Three different atoms in a one-dimensional trap

Atoms A, B and C of masses 2, 4 and 3 move on a continuous line, each in a harmonic trap with ħ = ω = 1. Pairs repel by gδ(x − x′), with g(AB) = 0.5, g(AC) = 2 and g(BC) = 3. E is the lowest level of even parity of the internal motion, without the centre of mass's ½.

Bounds are rounded outwards (lower ones down, upper ones up). Gaps come from the printed numbers.

In mass-scaled coordinates this is a plane oscillator, where a pair of reduced mass μ makes a δ line of strength γ = g√μ: 0.5√(4/3) = 0.57735 for AB, 2√(6/5) = 2.1909 for AC and 3√(12/7) = 3.9279 for BC. Each ordering fills a wedge of angle φ, with cos²φ = (4/3) × (6/5)/2² = 2/5 (50.768°) for BAC, cos²φ = (4/3) × (12/7)/4² = 1/7 (67.792°) for ABC and cos²φ = (6/5) × (12/7)/3² = 8/35 (61.439°) for ACB. Free levels are 1, 3, 3, 3, 5, 5, 5, 5, …, and hard cores on all three pairs give 1 + 180°/67.792° in ABC, so 1 ≤ E ≤ 3.656.

In the free state with (0, 0) quanta along and across AB, √π V = 0.57735 + 2.1909 + 3.9279 ≈ 6.696, so first order estimates 1 + 6.696/√π = 4.778, beyond even the hard-core value.

Weinstein weakens each line by letting it act on only n Hermite modes. With G their free resolvent, each negative eigenvalue of 1/γ + G(ε) is a level lifted above ε. Take ε = 2.2 and the mode exp(−x²/2), which leaves 1.7 for the motion across. On one line G = Γ(−0.6)/2Γ(−0.1) = 0.1730. Between lines √π G = Σⱼ C(2j, j) 4⁻ʲ cos²ʲφ/(2j + 1 − ε):
AB and AC: −1/1.2 + (1/5)/0.8 + (3/50)/2.8 + (1/50)/4.8 + (7/1000)/6.8 + …, so the whole series gives G = −0.3139
AB and BC: −1/1.2 + (1/14)/0.8 + (3/392)/2.8 + (5/5488)/4.8 + 0.000114/6.8 + …, so G = −0.4181
AC and BC: −1/1.2 + (4/35)/0.8 + (24/1225)/2.8 + (32/8575)/4.8 + 0.000746/6.8 + …, so G = −0.3851.
On AB, AC and BC, 1/γ + G = [[1.7321 + 0.1730, −0.3139, −0.4181], [−0.3139, 0.4564 + 0.1730, −0.3851], [−0.4181, −0.3851, 0.2546 + 0.1730]], with eigenvalues −0.012, 0.927 and 2.05. Of one free level under 2.2, none can stay, so E ≥ 2.2. At 2.25, [[1.950, −0.285, −0.396], [−0.285, 0.674, −0.361], [−0.396, −0.361, 0.472]] lifts zero of one, too few.

Rayleigh–Ritz with polynomials in each wedge's polar coordinates gives upper bounds. Gaps are relative to the shift from 1, about 1.50.
n | trial functions | lower | upper | gap | time
1 | 7 | 2.20 | 2.56 | 24% | 0.11 s
2 | 19 | 2.471 | 2.501 | 2.0% | 0.13 s
4 | 61 | 2.4946 | 2.4998 | 0.35% | 0.15 s
8 | 127 | 2.4984 | 2.4998 | 0.093% | 0.21 s
16 | 271 | 2.49935 | 2.49974 | 0.026% | 0.42 s
32 | 433 | 2.49961 | 2.49974 | 0.0087% | 0.96 s
So 2.49961 ≤ E ≤ 2.49974. Eight modes give 2.199 without AB (whose trial ⟨V⟩ is 0.237), 1.978 without AC (whose trial ⟨V⟩ is 0.184) and 1.805 without BC (whose trial ⟨V⟩ is 0.169).

The same methods enclose the other low levels of this symmetry.
level | free | bounds (lower at n = 8) | all cores hard
second | 3 | [3.459700, 3.459764] | 1 + 180°/61.439° ≈ 3.930 in ACB
third | 3 | [3.816262, 3.816264] | 1 + 180°/50.768° ≈ 4.546 in BAC
fourth | 3 | [4.3731, 4.3770] | 3 + 180°/67.792° ≈ 5.655 in ABC
fifth | 5 | [5.37484, 5.37495] | 3 + 180°/61.439° ≈ 5.930 in ACB
sixth | 5 | [5.486038, 5.486101] | 1 + 360°/67.792° ≈ 6.310 in ABC

Scaling all couplings:
g(AB), g(AC), g(BC) | lower at n = 16 | upper
0.05, 0.2, 0.3 | 1.331948 | 1.331961
0.25, 1, 1.5 | 2.08284 | 2.08311
1, 4, 6 | 2.88880 | 2.88912
5, 20, 30 | 3.479859 | 3.479906